Moment hierarchy for the spin-1/2 XY model on a 1/4-depleted square lattice, J = (1, 1, 1, 1)

Spins 1/2 with Pauli matrices X, Y, Z sit on an infinite square lattice with 1/4 of its sites removed. Its 2D cell has twelve sites (A1 to A4, B1 to B8), and B5(−1,0) is B5 shifted by (−1,0) cells. Each cell's 20 bonds form four symmetry classes:
class 1, J₁ = 1: A1–B1, A1–B3, A2–B2, A2–B4, A3–B5, A3–B7, A4–B6, A4–B8 (making three-site paths)
class 2, J₂ = 1: B1–B2, B3–B7, B4–B6, B5–B8 (making dimers)
class 3, J₃ = 1: A1–A2, A1–A3, A2–A4, A3–A4 (making squares)
class 4, J₄ = 1: B1–B5(−1,0), B2–B8(−1,0), B3–B4(0,−1), B6–B7(0,1) (making dimers)
H = Σ J (XᵢXⱼ + YᵢYⱼ) counts each bond once. Bound the ground-state energy per site, e.

Bounds and proved ranges are rounded outwards (lower ends down, upper ends up). Gaps and percentages come from the printed numbers.

Let t₁, t₂, t₃, t₄ be the means of ⟨XX + YY⟩ over each class. Then e = (2/3)t₁ + (1/3)t₂ + (1/3)t₃ + (1/3)t₄. Averaged over spin rotations about z, a bond has ⟨XX⟩ = ⟨YY⟩ = t/2. Squares give a first bound. Products are symmetrized, so that anticommuting strings cancel, and a string outside H is bounded by ±1.
Call A1 site 0 and B1, B3, A2, A3 sites 1 to 4, with T₁ = X₀X₁+X₀X₂+Y₀Y₁+Y₀Y₂ and T₂ = X₀X₃+X₀X₄+Y₀Y₃+Y₀Y₄. For V = 6 + T₁ + 0.9 T₂,
  0 ≤ V² = 36 + 12T₁ + 10.8 T₂ + T₁² + 1.8 T₁T₂ + 0.81 T₂².
On average T₁ = 2t₁, T₂ = 2t₃, T₁² ≤ 12, T₁T₂ ≤ 8 and T₂² ≤ 12, so 24t₁ + 21.6 t₃ ≥ −72.12.
Call B1 site 0 and A1, B2, B5(−1,0) sites 1 to 3, with T₁ = X₀X₁+Y₀Y₁, T₂ = X₀X₂+Y₀Y₂ and T₃ = X₀X₃+Y₀Y₃. For V = 4.7 + 0.9 T₁ + T₂ + T₃,
  0 ≤ V² = 22.09 + 8.46 T₁ + 9.4 T₂ + 9.4 T₃ + 0.81 T₁² + 1.8 T₁T₂ + 1.8 T₁T₃ + T₂² + 2T₂T₃ + T₃².
On average T₁ = t₁, T₂ = t₂, T₃ = t₄, T₁² ≤ 4, T₁T₂ ≤ 2, T₁T₃ ≤ 2, T₂² ≤ 4, T₂T₃ ≤ 2 and T₃² ≤ 4, so 8.46 t₁ + 9.4 t₂ + 9.4 t₄ ≥ −44.53.
Multiplying by 0.01528 and 0.03546 and adding gives e ≥ −2.68103 + R, with the remainder R = −0.00005 t₁ + 0.00001 t₂ + 0.00329 t₃ + 0.00001 t₄ (rounded away from zero). Since t₁ ≤ 2, t₂ ≥ −2, t₃ ≥ −2 and t₄ ≥ −2, R ≥ −0.00672. So e ≥ −2.6878.

Any state bounds e from above. These repeat a unit along the given cell vectors, perhaps with commuting or disjoint gates on top, so that interval arithmetic can evaluate them on the infinite lattice.
optimized unit | repeated by | e ≤
twelve unentangled spins | (1,0) (0,1) | −1.6666
twelve spins with 20 commuting gates exp(−iθSᶻSᶻ), one a bond, in local axes | (1,0) (0,1) | −1.8323
one 12-site cluster | (1,0) (0,1) | −1.8293
one 14-site and one 10-site cluster joined by five 4-site gates | (1,1) (1,−1) | −1.8655

The matrix ⟨P†Q⟩ over any list of operators is positive semidefinite in every state. A ground state averaged over symmetries keeps its energy, so entries can be equated under translations and 8 point operations, and many vanish or coincide by spin symmetries and time reversal. Optimizing over the remaining entries, or moments, is a semidefinite program, whose dual certificate is verified in interval arithmetic. Lists are centred on A1 and B1, with 1 included, and reach is the sum of an operator's sites' distances from the centre, in bonds. For example, with A1, B1, A2, B3 as sites 0 to 3, the matrix's real part includes
P \ Q | X₀ | X₁ | X₂ | iZ₀Y₂ | iZ₀Y₃
X₀ | 1 | (1/2)t₁ | (1/2)t₃ | (1/2)t₃ | (1/2)t₁
X₁ | (1/2)t₁ | 1 | ⟨X₁X₂⟩ | 0 | 0
X₂ | (1/2)t₃ | ⟨X₁X₂⟩ | 1 | −⟨Z₀Z₂⟩ | 0
iZ₀Y₂ | (1/2)t₃ | 0 | −⟨Z₀Z₂⟩ | 1 | ⟨Y₂Y₃⟩
iZ₀Y₃ | (1/2)t₁ | 0 | 0 | ⟨Y₂Y₃⟩ | 1

rung | operators added (how many at each centre) | moments | e ≥ | relative gap to −1.8655 | uncertified t₁, t₂, t₃, t₄ | seconds
1 | X, Y, Z to reach 1 (15+12); H's own bond strings to reach 1 (8+6) | 20 | −2.3571 | 26% | −1.41, −1.41, −1.41, −1.41 | <0.1
2 | X, Y, Z to reach 3 (60+51); H's own bond strings to reach 3 (28+20) | 184 | −2.3571 | 26% | −1.41, −1.41, −1.41, −1.41 | <0.1
3 | other Pauli strings on bonds to reach 3 (98+70) | 469 | −1.9657 | 5.4% | −1.14, −1.24, −1.13, −1.25 | 0.2
4 | products of spins two steps apart to reach 2 (117+72) | 1146 | −1.9482 | 4.4% | −1.14, −1.24, −1.11, −1.22 | 0.9
5 | three-spin products to reach 2 (162+81) | 1289 | −1.9358 | 3.8% | −1.13, −1.24, −1.11, −1.21 | 1
6 | X, Y, Z to reach 4 (90+84); H's own bond strings to reach 5 (52+42); other Pauli strings on bonds to reach 5 (182+147); three-spin products to reach 3 (432+270) | 4034 | −1.9142 | 2.6% | −1.11, −1.23, −1.11, −1.19 | 22
Three-spin products live on connected triples.

Starting from rung 5's −1.9358, each group of operators is either dropped or extended by one shell, and the extensions' gains were used to choose rung 6:
operators | e ≥ if dropped | next reach (how many) | moments | e ≥ if extended
X, Y, Z | −1.9604 | 4 (90+84) | 2062 | −1.9284
H's own bond strings | −1.9362 | 5 (52+42) | 1636 | −1.9356
other Pauli strings on bonds | −1.9499 | 5 (182+147) | 2217 | −1.9261
products of spins two steps apart | −1.9477 | 4 (297+216) | 3167 | −1.9245
three-spin products | −1.9482 | 3 (432+270) | 1795 | −1.9288
Dropping X, Y, Z costs most, 0.0246 or 35% of that rung's gap. Of the extensions that were run, that of products of spins two steps apart gains most, 0.0113 or 16% of that rung's gap.

Rung 6 raises the −2.6878 worked out above to −1.9142, with a separate certificate that isn't printed. So −1.9142 ≤ e ≤ −1.8655, which is 0.1989 to 0.2476 below the unentangled state's −1.6666. Quantum Monte Carlo on 768 sites at temperature 1/10 gives an uncertified −1.8796 ± 0.0006, 71% of the way from the lower bound to the upper. Minimizing and maximizing a mean under rung 5 and e ≤ −1.8655 bounds it too.
symmetry-averaged mean | rung 6, uncertified | best trial state | proved range
t₁ | −1.107 | −1.076 | −1.318 to −0.826
t₂ | −1.232 | −1.201 | −1.570 to −0.820
t₃ | −1.107 | −1.083 | not run
t₄ | −1.190 | −1.161 | −1.552 to −0.795
XX on A1–A4 (2 steps) | 0.461 | not run | 0.178 to 0.658
XX on A1–B2 (2 steps) | 0.465 | not run | 0.335 to 0.571
XX on A1–B6 (3 steps) | −0.424 | not run | −0.569 to −0.162
XX on A1–B6(0,−1) (3 steps) | −0.434 | not run | not run
XX on A1–A4(−1,0) (4 steps) | 0.445 | not run | not run

At other values of J₃, rung 5 and a state with commuting gates, its repeating unit and angles chosen afresh for each row, give these bounds, beside the rung's uncertified means:
J₃ | e ≥ | e ≤ | relative gap | t₁ | t₂ | t₃ | t₄ | XX on A1–A4
0.25 | −1.6761 | −1.5828 | 5.9% | −1.23 | −1.16 | −0.94 | −1.16 | 0.42
0.5 | −1.7577 | −1.6619 | 5.8% | −1.20 | −1.20 | −1.02 | −1.18 | 0.44
0.75 | −1.8447 | −1.7454 | 5.7% | −1.16 | −1.22 | −1.07 | −1.19 | 0.45
1.25 | −2.0299 | −1.9218 | 5.6% | −1.10 | −1.25 | −1.14 | −1.22 | 0.47
1.5 | −2.1264 | −2.0132 | 5.6% | −1.07 | −1.26 | −1.17 | −1.23 | 0.48
2 | −2.3248 | −2.2003 | 5.7% | −1.02 | −1.28 | −1.21 | −1.24 | 0.49